Is there a complete gap above band 8 of a tetragonal lattice with space group P4₂bc?

An atom in the infinite continuum has H = −∇² + V with

V = −2 sin 2z − (cos 2x cos z − cos 2y cos z) − (sin 2x sin y − sin x sin 2y).

The coordinates are the phases bᵢ·r of the cell's reciprocal basis, so ∇² = ∂x² + ∂y² + 0.75∂z², with energies in units of ħ²b₁²/2m. Reciprocal vectors G = (h, j, l) have integer entries, and |G|² = h² + j² + 0.75l². Bound Δ = min E₉(k) − max E₈(k), over the whole Brillouin zone of the primitive cell.

Bounds are rounded outwards (lower ones down, upper ones up), and squared distances are rounded up. Percentages and bounds on Δ come from the printed numbers, unless marked “before rounding” or “by slope”.

Term by term V ≥ −(2×1 + 1×2 + 1×2) = −6, and subdividing the cell proves V ≥ v = −4.11. Treated as separate oscillators (uncertified), the wells give Δ ≈ 2.5.

well at (in units of π) | per primitive cell | V | curvatures κ | quanta √(2κ) | lowest level
(0.17, 0.57, 0.22) | 8 | −4.11 | 3.21, 6.01, 7.13 | 2.53, 3.47, 3.78 | 0.78

Symmetry and time reversal leave 1/16 of the zone, a polyhedron with corners Γ = (0, 0, 0), Z = (0, 0, 1/2), X = (1/2, 0, 0), R = (1/2, 0, 1/2), M = (1/2, 1/2, 0) and A = (1/2, 1/2, 1/2), where |k|² ≤ 11/16. Plane waves up to a cutoff give upper bounds. On the rest H(k) ≥ d(G) = (|G| − |k|max)² − 4.11. If every d exceeds 1.6, subtracting Σ V|G⟩⟨G|V/(d − 1.6) over them (Schur) gives a lower matrix, whose levels below 1.6 are lower bounds at every k. Where a coarse search puts the edges, the two matrices give:

G² up to | waves | least d | E₈ at Γ | E₉ at (0, 0, 1/4)
3 | 29 | (√4 − 0.829)² − 4.11 ≈ −2.7 | ≤ 0.880, no lower bound | ≤ 1.003, no lower bound
5.75 | 81 | (√6.75 − 0.829)² − 4.11 ≈ −1.0 | ≤ 0.518, no lower bound | ≤ 0.732, no lower bound
9.75 | 147 | (√10 − 0.829)² − 4.11 ≈ 1.3 | ≤ 0.376, no lower bound | ≤ 0.619, no lower bound
14.75 | 277 | (√15.75 − 0.829)² − 4.11 ≈ 5.7 | [0.332, 0.346] | [0.5920, 0.6007]
20 | 455 | (√20.75 − 0.829)² − 4.11 ≈ 9.8 | [0.3405, 0.3422] | [0.59750, 0.59832]

With 455 waves, the symmetry points and corners show that Δ ≤ 0.601 − 0.34 = 0.261:

k | levels for V = 0 | lower bands, roughly | E₈ | E₉
Γ | 0, 3/4 (×2), 1 (×4), 7/4 (×8) | −0.78, −0.61, −0.06, −0.05, −0.05, 0.0007, 0.34 | [0.340, 0.343] | [0.599, 0.601]
Z | 3/16 (×2), 19/16 (×8) | −0.70, −0.70, −0.04, −0.04, −0.03, −0.03, 0.32 | [0.317, 0.320] | [0.609, 0.611]
X | 1/4 (×2), 1 (×4), 5/4 (×4) | −0.56, −0.56, −0.39, −0.39, 0.09, 0.09, 0.20 | [0.200, 0.204] | [0.876, 0.878]
R | 7/16 (×4), 23/16 (×8) | −0.48, −0.48, −0.48, −0.48, 0.14, 0.14, 0.15 | [0.148, 0.152] | [0.904, 0.907]
M | 1/2 (×4), 5/4 (×8) | −0.36, −0.36, −0.31, −0.31, −0.19, −0.19, −0.15 | [−0.149, −0.146] | [1.370, 1.373]
A | 11/16 (×8), 35/16 (×8) | −0.28, −0.28, −0.28, −0.28, −0.24, −0.24, −0.24 | [−0.239, −0.236] | [1.464, 1.469]

In between, use that H(k) − |k|² is affine in k. Cut the domain into eight cells and freeze the eight lowest states of each centre. Their top Ritz value is at least E₈ and convex in k, so the corners prove E₈ ≤ 0.615:

corners (worst 6 cells) | top Ritz value there
Γ, X, R, (1/4, 1/4, 1/4) | 0.615, 0.310, 0.309, 0.362
Γ, X, (1/4, 1/4, 0), (1/4, 1/4, 1/4) | 0.571, 0.350, 0.314, 0.328
(1/4, 1/4, 1/4), Z, R, (1/4, 1/4, 1/2) | 0.308, 0.560, 0.309, 0.245
Γ, Z, R, (1/4, 1/4, 1/4) | 0.540, 0.465, 0.403, 0.399
(1/4, 1/4, 1/4), X, M, A | 0.287, 0.458, −0.082, −0.114
(1/4, 1/4, 1/4), X, R, A | 0.274, 0.435, 0.301, −0.073

For E₉, cut the domain afresh, and in each cell add to the lower matrix a large multiple of the projector on the centre's eight lowest states. That has rank eight, so the least eigenvalue μ is still at most E₉. For any point c, μ − |k − c|² is concave in k, so its least value at the corners bounds the whole cell. With rounded entries this gives E₉ ≥ 0.450:

corners (worst 6 cells) | μ there | c | squared distance to c | least difference
(1/4, 1/4, 1/4), Z, R, A | 0.913, 0.450, 0.761, 1.342 | Z | 0.172, 0, 0.250, 0.500 | 0.450
Γ, Z, R, (1/4, 1/4, 1/4) | 0.508, 0.509, 0.783, 0.833 | (0, 0, 0.25) | 0.047, 0.047, 0.297, 0.125 | 0.461
Γ, X, (1/4, 1/4, 0), (1/4, 1/4, 1/4) | 0.474, 0.765, 0.879, 0.886 | Γ | 0, 0.250, 0.125, 0.172 | 0.474
Γ, X, (1/4, 0, 1/4), (1/4, 1/4, 1/4) | 0.482, 0.804, 0.713, 0.826 | Γ | 0, 0.250, 0.110, 0.172 | 0.482
(1/4, 1/4, 1/4), X, M, A | 0.908, 0.683, 1.353, 1.437 | X | 0.172, 0, 0.250, 0.438 | 0.683
(1/4, 0, 1/4), X, R, (1/4, 1/4, 1/4) | 0.713, 0.837, 0.855, 0.844 | (1/4, 0, 1/4) | 0, 0.110, 0.110, 0.063 | 0.713

Conversely, E₈ ≥ 0.3523 at (7/64, 7/64, 0), found by the bisection below, and E₉ ≤ 0.59832 at (0, 0, 1/4), so Δ ≤ 0.24602. The slack is the distance to that, as a share of its size. Now bisect the worst cell repeatedly, each half keeping its parent's bound if that is better. Here the corner values and distances aren't rounded. For comparison, the last column uses only that √(E + 4.11) has slope at most 1 in k, with at least as many cells.

cells | max E₈ ≤ | min E₉ ≥ | Δ ≥ | slack | time | Δ ≥, by slope
3 + 3 | 0.899 | 0.398 | −0.501 | 304% | 1.9 s | −3.484
8 + 8 | 0.615 | 0.450 | −0.165 | 167% | 7.5 s | −2.533
40 + 40 | 0.393 | 0.570 | 0.177 | 28% | 44 s | −1.233
200 + 200 | 0.3589 | 0.5969 | 0.2380 | 3.3% | 210 s | −0.497
800 + 200 | 0.3544 | 0.5969 | 0.2425 | 1.4% | 310 s | −0.149

So 0.2425 ≤ Δ ≤ 0.24602, and the gap is complete. Before rounding, the cutoff's uncertainty in the two levels behind the upper bound makes up 83% of this interval. Discarding the cells whose bounds rule them out puts the minimum within 0.23 of (0, 0, 1/4), up to symmetry. The symmetry points and corners alone overestimate Δ by at least 0.599 − 0.343 − 0.2461 = 0.0099. The oscillator estimate is about 10 times the gap.

The same proof at other depths gives:

V scaled by | max E₈ | min E₉ | Δ
0.25 | [1.474, 1.499] | [1.181, 1.182] | [−0.318, −0.292]
0.5 | [1.242, 1.254] | [1.062, 1.063] | [−0.192, −0.179]
0.75 | [0.837, 0.841] | [0.859, 0.861] | [0.018, 0.024]
1 | [0.3523, 0.3544] | [0.5969, 0.59832] | [0.2425, 0.24602]

The gap opens between 0.5 and 0.75 times this depth.